Frustrating spins 1/2 and 5/2 on a polyhedron of 6 triangles and 6 quadrilaterals

Sites 1…6, 8, 9, 10, 11 have spin s = 1/2; site 7 has spin s = 5/2. H = Σ J Sᵢ·Sⱼ over 21 bonds:
J = 1 on 1–2, 1–5, 1–10, 2–4, 2–9, 3–4, 3–9, 4–5, 4–6, 5–11, 6–11, 8–9, 8–11, 9–10, 10–11
J = −1 on 3–7, 6–7, 7–8
J = x on 2–3, 5–6, 8–10
As x rises from 0, bound the first point x* at which the ground state's total spin changes.

Bounds are rounded outwards (lower ones down, upper ones up), and the intercepts and slopes of the states' lines are rounded up. Percentages come from the printed bounds.

Write H = A + xB. For x ≤ 0, Lieb–Mattis applies to the sublattices {1,4,9,11} and {2,3,5,6,7,8,10}, of spins 4×1/2 = 2 and 6×1/2 + 5/2 = 11/2, so S = 7/2. Let E be the lowest energy with S = 7/2, and F that of the other 7 sectors. Certified diagonalization (<0.1 s) gives, at x = 0:
S | multiplets | energy ≥ | slope ⟨B⟩ ≤
1/2 | 110 | −3.728 | −0.676
3/2 | 209 | −6.245 | −0.430
5/2 | 252 | −7.802 | 0.046
7/2 | 210 | −8.900 | 0.655
9/2 | 120 | −7.622 | 0.621
11/2 | 45 | −5.741 | 0.603
13/2 | 10 | −3.124 | 0.662
The one sector left out has energy ≥ −0.001.

Split B into solvable pieces:
  S₂·S₃ ≥ −(1/2)×(1/2 + 1) = −0.75; likewise S₅·S₆ and S₈·S₁₀
So B ≥ −3×0.75 = −2.25. By Weyl, F ≥ −7.802 − 2.25x while E's state at x = 0 gives E ≤ −8.899 + 0.655x, so x* ≥ 1.097/2.905 ≥ 0.377.

E and F are concave, so they lie above their chords and below their states' lines ⟨A⟩ + x⟨B⟩. The spin holds while one of E's lines is under F's chords, and has changed once one of F's lines is under E's chords. A coarse scan first finds the spin changed at x = 2, so start there.
x = 2: E ≥ −8.231 with line −6.988 − 0.62x, and F ≥ −8.334 (S = 5/2) with line −6.841 − 0.745x.
  −8.899 + 0.655x minus F's chord is −1.097 at 0 and 0.745 at 2, so x* ≥ 2×1.097/1.842 ≥ 1.19.
  −6.841 − 0.745x minus E's chord is 2.059 at 0 and −0.1 at 2, so x* ≤ 2×2.059/2.159 ≤ 1.91.
x = 1.5: E ≥ −8.126 with line −8.367 + 0.162x, and F ≥ −8.044 (S = 5/2) with line −7.394 − 0.432x.
  [0, 1.5] is safe: at worst, at 1.5, −8.124 < −8.044.
  −8.367 + 0.162x minus F's chord is −0.08 at 1.5 and 0.291 at 2, so x* ≥ 1.5 + 0.5×0.08/0.371 ≥ 1.60.
  −6.841 − 0.745x minus E's chord is 0.1675 at 1.5 and −0.1 at 2, so x* ≤ 1.5 + 0.5×0.1675/0.2675 ≤ 1.82.
x = 1.7: E ≥ −8.12 with line −7.921 − 0.116x, and F ≥ −8.142 (S = 5/2) with line −7.217 − 0.543x.
  −7.921 − 0.116x minus F's chord is −0.051 at 1.5 and 0.0238 at 1.7, so x* ≥ 1.5 + 0.2×0.051/0.0748 ≥ 1.636.
  −7.217 − 0.543x minus E's chord is 0.0945 at 1.5 and −0.0201 at 1.7, so x* ≤ 1.5 + 0.2×0.0945/0.1146 ≤ 1.665.
x = 1.65: E ≥ −8.1157 with line −8.0529 − 0.0379x, and F ≥ −8.1146 (S = 5/2) with line −7.2663 − 0.514x.
  [1.5, 1.65] is safe: at worst, at 1.65, −8.1154 < −8.1146.
  −8.0529 − 0.0379x minus F's chord is −0.000835 at 1.65 and 0.02467 at 1.7, so x* ≥ 1.65 + 0.05×0.000835/0.025505 ≥ 1.6516.
  −7.2663 − 0.514x minus E's chord is 0.0013 at 1.65 and −0.0201 at 1.7, so x* ≤ 1.65 + 0.05×0.0013/0.0214 ≤ 1.6531.

So 1.6516 ≤ x* ≤ 1.6531. The width is 0.091% of the lower end, and Weyl's bound reached 23% of that end. To first order in x, S = 5/2 would cross at (−7.802 + 8.9)/(0.655 − 0.046) ≈ 1.80. Classical spins start to cant near 1.00. Further diagonalization finds a ground state with S = 5/2 at x = 1.66, 2, 3 and 5; S = 3/2 at x = 10.